Order of two Bloch levels at Γ in a face-centred cubic lattice with space group Fd3̄m

A particle in the infinite continuum has H = −∇² + V, with

V = −0.3 C₁
C₁ = sin(x + y) sin z + cos(x − y) cos z

Lengths are in units of a/2π and energies of (2πħ/a)²/2m, for a cube of side a. Reciprocal vectors G = (h, j, l) have integer entries that are all even or all odd, and |G|² = h² + j² + l².

At Bloch vector k = (0, 0, 0), sector A is even under (x, y, z) → (−x, y + π/2, z + π/2) and (y, x, z), and odd under (x + π/2, y + π/2, −z). Sector B is even under (−y + π/2, −x + π/2, z) and (x, z, y), and odd under (−x, y + π/2, z + π/2). Bound their lowest levels, E_A and E_B, and Δ = E_B − E_A. “+ cyclic” adds the two images, under x → y → z → x, of all the terms before it in its sum.

Bounds are rounded outwards (lower ones down, upper ones up). Percentages, and bounds on Δ for this V, come from the printed numbers.

Term by term V ≥ −(0.3×2) = −0.6, and subdividing the cell proves V ≥ v = −0.425.

Sector A has symmetrized waves of kinetic energy 3, 8, 11, …, of which six are needed.

function | kinetic energy t | mean square
f₁ = sin(x + y) cos z − cos(x − y) sin z | 3 | 1/2
f₂ = sin 2x cos 2z + sin 2y cos 2z | 8 | 1/2
f₃ = cos(3x + y) sin z + sin(3x − y) cos z + cos(x + 3y) sin z − sin(x − 3y) cos z | 11 | 1
f₄ = sin(x + y) cos 3z + cos(x − y) sin 3z | 11 | 1/2
f₅ = cos 2x cos 2y sin 2z | 12 | 1/8
f₆ = cos(3x + y) sin 3z − sin(3x − y) cos 3z + cos(x + 3y) sin 3z + sin(x − 3y) cos 3z | 19 | 1

C₁f₁ = (1/2) f₂ − (1/2) f₅
Vf₁ = −0.15 f₂ + 0.15 f₅
C₁f₂ = (1/2) f₁ + (1/4) f₃ + (1/2) f₄ − (1/4) f₆
Vf₂ = −0.15 f₁ − 0.075 f₃ − 0.15 f₄ + 0.075 f₆

So f₁ has energy θ = 3, and squared couplings (after normalization) w₂ = 0.15² = 0.0225 and w₅ = 0.15²/4 = 0.005625. Orthogonal to f₁ and f₂, H ≥ t + v ≥ 11 − 0.425 = 10.575. So E = 2.9948 is a lower bound if the Schur complement of H − E on f₁ and f₂ is nonnegative. Each other function lowers that by at most the product of its couplings over t + v − E, which leaves 1/2 × [[a, b], [b, c]], with
a = 0.0052 − 0.005625/8.5802 ≥ 0.00454
c = 5.0052 − 0.03375/7.5802 − 0.01125/15.5802 ≥ 5.00002
b = −0.15
As a > 0 and ac ≥ b², E_A ≥ 2.9948. From above, f₁ + u f₂ has energy (3 − 0.3 u + 8 u²)/(1 + u²), and u = 0.03 gives E_A ≤ 2.9956.

Sector B starts at t = 3, 4, 11, …, of which four are needed.

function | t | mean square
g₁ = sin(x + y) cos z + cos(x − y) sin z | 3 | 1/2
g₂ = sin 2x + sin 2y + sin 2z | 4 | 3/2
g₃ = sin(3x + y + z) − sin(3x + y − z) − sin(3x − y + z) − sin(3x − y − z) + cyclic | 11 | 6
g₄ = sin 2x sin 2y sin 2z | 12 | 1/8

C₁g₁ = (1/2) g₂ + (1/2) g₄
Vg₁ = −0.15 g₂ − 0.15 g₄
C₁g₂ = (3/2) g₁ − (1/4) g₃
Vg₂ = −0.45 g₁ + 0.075 g₃

Here θ = 3, and w₂ = 0.15²×3 = 0.0675 and w₄ = 0.15²/4 = 0.005625. Keeping g₁ and g₂, with E = 2.935 below 11 − 0.425:
a = 0.065 − 0.005625/8.64 ≥ 0.0643
c = 3.195 − 0.0675/7.64 ≥ 3.1861
b = −0.45
As a > 0 and ac ≥ b², E_B ≥ 2.935. From above, g₁ + u g₂ has energy (3 − 0.9 u + 12 u²)/(1 + 3 u²), and u = 0.14 gives E_B ≤ 2.937.

So far −0.0606 ≤ Δ ≤ −0.0578, which already puts B lower. Now let P project on a sector's n functions of least kinetic energy, listed above or not. Ritz's upper bound ignores the rest. Schur's lower bound keeps the couplings to them, but lowers V to −0.425 among them. Aronszajn's lowers W = V + 0.425 ≥ 0 to WP(PWP)⁻¹PW, and also bounds the second level, which Temple's inequality needs.

sector | n | Ritz (upper) | Schur | Aronszajn | Temple | (upper − best lower)/splitting | time
A | 1 | 3.0000 | 2.9944 | 2.9945 | 2.9939 | 9.3% | 4 ms
A | 4 | 2.99551 | 2.99484 | 2.99485 | 2.99437 | 1.1% | 4 ms
A | 9 | 2.99487638 | 2.99487635 | 2.99487635 | 2.99487629 | 5.1×10⁻⁵% | 4 ms
B | 1 | 3.000 | 2.899 | 2.916 | 2.910 | 142% | 4 ms
B | 3 | 2.93638 | 2.93574 | 2.93575 | 2.93157 | 1.1% | 4 ms
B | 7 | 2.93577613 | 2.93577610 | 2.93577610 | 2.93577578 | 5.1×10⁻⁵% | 4 ms

Hence −0.05910028 ≤ Δ ≤ −0.05910022, and B is lower. Among all the levels at this k (uncertified), E_A is shared by bands 6 to 8 and E_B is band 2.

First-order perturbation theory gives Δ = 0, missing the splitting. Second order gives 3 − 0.0225/5 − 0.005625/9 ≈ 2.994875 for A, which is provably too low, by about 0.0023% of |Δ|. For B it gives 3 − 0.0675/1 − 0.005625/9 ≈ 2.931875, which is provably too low, by about 6.6% of |Δ|.

With λV in place of V, the two unrounded second-order sums predict Δ ≈ −0.063 λ².

λ | predicted | certified Δ
−1 | −0.0630 | [−0.0592, −0.0591]
0.25 | −0.00394 | [−0.00393, −0.00392]
0.5 | −0.0158 | [−0.0155, −0.0154]
1 | −0.0630 | [−0.0592, −0.0591]
2 | −0.252 | [−0.205, −0.204]
4 | −1.01 | [−0.592, −0.591]